Electrons at fillings 1/7, 2/7 and 1/2 of a Landau level that is 90% n = 1 and 10% n = 0, near a stronger dielectric

Spin-polarized electrons on the infinite plane are confined to a Landau level that is 90% n = 1 and 10% n = 0, with ν particles per flux quantum. Lengths are in magnetic lengths ℓ, and energies in e²/ℓ. A half-space with 9 times the host's permittivity begins at distance 0.4, which gives each unit charge an image −0.8. The pair potential is v(r) = 1/r − 0.8/√(r² + 0.64), with transform v̂(k) = 2π(1 − 0.8 exp(−0.8k))/k. The level's form factor is F = 1 − (9/20)x, with x = k². We bound ε, the least interaction energy per particle less the uniform mean field, in this projected model.

Bounds are rounded outwards: lower ones and their terms down, and upper ones (the trial states' energies) up. Gaps and percentages come from the printed numbers.

The guiding centres Rⱼ have a structure factor s = ⟨|Σⱼ exp(ik·Rⱼ)|²⟩/N ≥ 0, averaged over angles and without the mean density's peak. Write x = k² and [f] = ∫s f exp(−x/2) dx. A particle has on average aₘ = 2ν − 2(−1)ᵐ + [Lₘ] ≥ 0 partners of relative angular momentum m, with Laguerre's Lₘ(x). The statistics make aₘ = 0 for even m. With U = (1 − (9/20)x)² v̂/(4π), ε = ε₀ + [U]/2, where ε₀ = −½∫U exp(−x/2) dx = −0.230634, rounded down. Since s ≥ 0, any W ≤ U has [W] ≤ [U]. A certificate is a W whose moment the constraints bound from below. Interval arithmetic proves each inequality for all x > 0.

Those are the pair constraints. For three-fermion operators O, ⟨O†O + OO†⟩ ≥ 0 gives matrix conditions on the same unknowns. T2 is for a pair with odd m and a hole with angular momentum j about it, up to some m + j. Its diagonal is aₘ/4 + [ψ] ≥ 1, where ψ = 2(i!/(i + l)!) xˡ Lᵢ⁽ˡ⁾(x)² exp(−x/2), i = min(m, j) and l = |m − j|. T1 is for three particles, up to some total angular momentum, and starts with 3a₁ + a₃ ≥ 16 − 16/(3ν).

ν = 1/7.
W = 0.141L₀ + 0.05L₁ + 0.087L₂ + 0.015L₃ = 0.293 − 0.269x + 0.132x²/2 − 0.015x³/6 ≤ U

x | 0.5 | 1 | 1.5 | 2 | 4 | 7.3 | 10 | 15
U | 0.2317 | 0.0969 | 0.0302 | 0.0026 | 0.1342 | 0.8772 | 1.813 | 4.114
W | 0.1747 | 0.0875 | 0.0296 | −0.0010 | 0.1130 | 0.8739 | 1.703 | 2.671

So [W] = 0.326 − 0.586ν + 0.05a₁ + 0.015a₃, and ε ≥ −0.230634 + 0.121142 = −0.109492.

ν = 2/7.
W = 0.11L₀ + 0.029L₁ + 0.076L₂ + 0.009L₃ = 0.224 − 0.208x + 0.103x²/2 − 0.009x³/6 ≤ U

x | 0.5 | 1 | 2.2 | 4 | 8.5 | 15
U | 0.2317 | 0.0969 | 0.00003 | 0.1342 | 1.262 | 4.114
W | 0.1327 | 0.0660 | −0.0003 | 0.1200 | 1.256 | 3.629

So [W] = 0.296 − 0.448ν + 0.029a₁ + 0.009a₃, and ε ≥ −0.23064 + 0.08400 = −0.14664.

ν = 1/2. Use T2 for m = 1 and j = 2, with ψ = x(2 − x)² exp(−x/2). The optimum with pair constraints alone violates it, with a₁/4 + [ψ] = 0.794.
W = 0.1156L₀ + 0.03175L₁ + 0.0779L₂ + 0.0105L₃ + 0.001ψ = 0.23575 − 0.21905x + 0.1094x²/2 − 0.0105x³/6 + 0.001ψ ≤ U

x | 0.5 | 1 | 2.1 | 4 | 7.5 | 10 | 15
U | 0.2317 | 0.0969 | 0.0008 | 0.1342 | 0.9377 | 1.813 | 4.114
W | 0.1406 | 0.0703 | 0.0008 | 0.1249 | 0.9368 | 1.770 | 3.353

So [W] = 0.12375 + 0.001(a₁/4 + [ψ] − 1) + 0.0105(3a₁ + a₃ − 16/3), and ε ≥ −0.23064 + 0.06187 = −0.16877.

Upper bounds come from Hartree–Fock states. Uniform occupation gives νε₀, and each density wave adds its direct energy less its exchange.

State | ν = 1/7 | ν = 2/7 | ν = 1/2
uniform occupation | −0.03294 | −0.0658 | −0.1153
stripes | −0.08035 (period 5.4) | −0.1175 (period 4.7) | −0.1543 (period 4.5)
triangular Wigner crystal | −0.09300 | −0.1284 | −0.1543
triangular crystal of 2-particle bubbles | −0.05220 | −0.1112 | −0.1558
triangular crystal of 3-particle bubbles | – | −0.0882 | −0.1503

Optimized lower bounds follow, first from the pair constraints up to a given m, and last with one group of them left out.

Constraints | ν = 1/7 | ν = 2/7 | ν = 1/2 | Time
s ≥ 0 alone | −0.23064 | −0.2307 | −0.2307 | –
m ≤ 1 | −0.23064 | −0.2307 | −0.2307 | 0.04 s
m ≤ 3 | −0.10869 | −0.1460 | −0.1784 | 0.05 s
m ≤ 5 | −0.09882 | −0.1447 | −0.1746 | 0.06 s
m ≤ 7 | −0.09649 | −0.1442 | −0.1746 | 0.07 s
m ≤ 11 | −0.09575 | −0.1440 | −0.1736 | 0.1 s
m ≤ 15 | −0.09574 | −0.1439 | −0.1734 | 0.1 s
m ≤ 19 | −0.09572 | −0.1438 | −0.1734 | 0.1 s
pairs and T1 to 15 | −0.09572 | −0.1438 | −0.1664 | 0.2 s
pairs and T2 to 4 | −0.09572 | −0.1438 | −0.1726 | 0.1 s
pairs and T2 to 10 | −0.09571 | −0.1390 | −0.1669 | 0.3 s
pairs and T1 to 15 and T2 to 16 | −0.09565 | −0.1382 | −0.1651 | 1 s
m ≤ 19 without the statistics' zeros | −0.09573 | −0.1444 | −0.1783 | –
m ≤ 19 without aₘ ≥ 0 | −0.13236 | −0.1488 | −0.1734 | –

With gaps relative to the best trial state's gain over uniform occupation:
At ν = 1/7, −0.09565 ≤ ε ≤ −0.09300 (4.4%); T1 and T2 close 2.6% of the gap that pairs leave.
At ν = 2/7, −0.1382 ≤ ε ≤ −0.1284 (16%); T1 and T2 close 36% of the gap that pairs leave.
At ν = 1/2, −0.1651 ≤ ε ≤ −0.1558 (23%); T1 and T2 close 47% of the gap that pairs leave.

The first amplitudes at the relaxations' optima are uncertified, and 0 means under 0.0005.

m | 1 | 3 | 5 | 7
pseudopotential Vₘ | 0.137 | 0.0820 | 0.0514 | 0.0411
ν = 1/7: aₘ with pair constraints | 0 | 0 | 0 | 0
with T1 and T2 | 0 | 0 | 0 | 0
in the best trial state | 0 | 0.01 | 0.10 | 0.39
ν = 2/7: aₘ with pair constraints | 0 | 0 | 2.73 | 3.58
with T1 and T2 | 0 | 0.49 | 2.77 | 1.32
in the best trial state | 0.13 | 0.89 | 1.81 | 1.74
ν = 1/2: aₘ with pair constraints | 1.11 | 0.92 | 4.94 | 1.92
with T1 and T2 | 1.16 | 1.86 | 2.44 | 1.78
in the best trial state | 1.45 | 1.64 | 2.27 | 2.47